Two-sided bounds on the π ionization energies of phthalic anhydride

Phthalic anhydride, C₈H₄O₃, has the SMILES O=C1OC(=O)c2ccccc12, whose order numbers its heavy atoms. It is held planar, with these (y, z) in Å and their images under y → −y: O1 (−2.25, 2.37), C2 (−1.15, 1.90), O3 (0, 2.70), C6 (0.70, 0.49), C7 (1.43, −0.69), C8 (0.70, −1.89). Hydrogens lie on the outer bisectors, with C–H = 1.09 Å. Ĥ is the Coulomb Hamiltonian of 8 of its 12 valence π electrons (68 electrons in all are frozen) in 8 orbitals: π₃² π₄² π₅² π₆² of Hartree–Fock (RHF) in 6-31G, and the lowest 4 of the 5 virtual π combinations closest to the STO-3G space. Its rounded integrals define a finite-basis problem, not the continuum one. Energies are in eV, with totals counted from E(RHF) = −529.652 Eh. The Fock levels are π₃ −15.14 (16% each on C11 and C6), π₄ −13.26 (36% on O3), π₅ −10.72 (25% each on C8 and C9), π₆ −10.62 (31% each on C10 and C7), π₇ 2.31, π₈ 3.99 (28% each on C10 and C7), π₉ 6.80 (22% each on C8 and C9) and π₁₀ 7.60 (23% each on C2 and C4). Percentages are uncertified weights of orbitals on atoms and, below, of vectors in excitations i → a of the RHF determinant (only the largest are listed).

ψ is the lowest of 900 ¹A₁ states (in C₂v). Bound the vertical ionization energies I₁ ≤ I₂ ≤ …, counted within each symmetry, to ²A₂ and ²B₁ states of C₈H₄O₃⁺ in the same orbitals, with trial spaces of up to n + 1 holes and n particles (1h, 2h1p, …) and sharp floors under higher levels. Bounds are rounded outwards. Widths are taken from the printed bounds; other table entries, intermediate steps and diagnostics use unrounded values.

As exceptions, the intervals for I + ε and comparisons between bounds come from the printed numbers. In the tables, the Ritz value θ₁ is an upper bound, and so is rounded up.

A converged Temple bound fixes ψ's energy at −1.4629. Counted from there, Ritz values θ_j are upper bounds on I_j. Let W be the Gram matrix of their residuals, with W₁₁ = σ₁². Let β_m be level m + 1, rounded down after an untimed diagonalization and proved by a Cholesky factorization, so that I_(m+1) ≥ β_m. If θ_m < β_m, the eigenvalues of the m×m matrix θ_j δ_jk − W_jk/√((β_m − θ_j)(β_m − θ_k)) are lower bounds on I₁ to I_m (Lehmann; Temple for m = 1).

²A₂ has 1170 states, beginning with 92% π₆ hole, 43% π₅² → π₇, 23% π₆² → π₇ and 41% π₄ π₅ → π₇, and β₁ = 16.94, β₂ = 17.88 and β₃ = 18.30. The bare π₆ hole has θ = 10.624 + 1.463, and 31% of its variance is from 2h1p terms; its largest part is 9.8% π₃ π₆ → π₈. At 4h3p, θ₁ = 10.519, θ₂ = 16.977, W₁₁ = 0.8698, W₂₂ = 1.252 and |W₁₂| = 0.04831. Temple gives I₁ ≥ 10.519 − 0.8698/(16.94 − 10.519) ≈ 10.38. For m = 2 the diagonal is 10.519 − 0.8698/7.361 = 10.40 and 16.977 − 1.252/0.903 = 15.59, and the coupling 0.04831/√(7.361×0.903) = 0.0187, so I₁ ≥ 10.40 and I₂ ≥ 15.59.
space | size | ms | θ₁ | σ₁ | I₁ ≥ (m = 1) | I₁ ≥ (m = 2) | I₁ ≥ (m = 3) | I₂ without β₁
1h | 1 | 1 | 12.09 | 5.64 | 5.53 | – | – | –
2h1p | 33 | 2 | 11.44 | 4.68 | 7.46 | – | – | ≤ 18.26
3h2p | 203 | 4 | 10.57 | 1.54 | 10.19 | −26.32 | – | [10.23, 17.56]
4h3p | 585 | 20 | 10.52 | 0.933 | 10.38 | 10.40 | 10.40 | [15.59, 16.98]
5h4p | 964 | 82 | 10.5003 | 0.180 | 10.4952 | 10.4959 | 10.4961 | [16.74, 16.96]
6h5p | 1136 | 130 | 10.4999 | 0.0713 | 10.4990 | 10.4991 | 10.4991 | [16.9433, 16.9459]
At 3h2p, m = 2 is 97 times looser than Temple.

²B₁ has 1182 states, beginning with 92% π₅ hole, 83% π₄ hole, 73% π₃ hole and 41% π₅ π₆ → π₇, and β₁ = 12.82, β₂ = 13.76 and β₃ = 17.05. The bare π₅ hole has θ = 10.720 + 1.463, and 30% of its variance is from 2h1p terms; its largest part is 10% π₅ π₆² → π₈². At 3h2p, Temple gives I₁ ≥ 10.666 − 1.550²/(12.82 − 10.666) ≈ 9.55.
space | size | ms | θ₁ | σ₁ | I₁ ≥ (m = 1) | I₁ ≥ (m = 2) | I₁ ≥ (m = 3) | I₂ without β₁ | I₃ without β₂
1h | 3 | 2 | 12.19 | 5.63 | −37.53 | – | −75.87 | [0.90, 14.72] | [5.72, 16.61]
2h1p | 35 | 2 | 11.56 | 4.71 | −5.97 | – | 3.18 | [6.11, 13.97] | [7.52, 14.92]
3h2p | 209 | 3 | 10.67 | 1.55 | 9.55 | 8.79 | 10.28 | [12.09, 12.93] | [12.54, 13.89]
4h3p | 591 | 19 | 10.63 | 0.934 | 10.22 | 10.34 | 10.48 | [12.57, 12.86] | [13.36, 13.80]
5h4p | 976 | 74 | 10.6016 | 0.181 | 10.5867 | 10.5911 | 10.5964 | [12.8134, 12.8234] | [13.745, 13.763]
6h5p | 1148 | 130 | 10.6012 | 0.0735 | 10.5986 | 10.5993 | 10.6002 | [12.8214, 12.8227] | [13.7565, 13.7615]
At 3h2p, m = 3 is 2.9 times as tight as Temple. At 3h2p, m = 2 is 1.7 times looser than Temple.

The best bounds, including those from β, compare with Koopmans' theorem (ε is the Fock level, as rounded) as follows, for the distinct tabulated levels enclosed to within 2 eV:
state | largest part | I | width/I | Koopmans' −ε | I + ε
1 ²A₂ | 92% π₆ hole | [10.4991, 10.4999] | 0.0076% | 10.62 | [−0.1209, −0.1201]
1 ²B₁ | 92% π₅ hole | [10.6002, 10.6012] | 0.0094% | 10.72 | [−0.1198, −0.1188]
2 ²B₁ | 83% π₄ hole | [12.8214, 12.8227] | 0.010% | 13.26 | [−0.4386, −0.4373]
3 ²B₁ | 73% π₃ hole | [13.76, 13.7615] | 0.011% | 15.14 | [−1.3800, −1.3785]
2 ²A₂ | 43% π₅² → π₇ | [16.9433, 16.9459] | 0.015% | – | –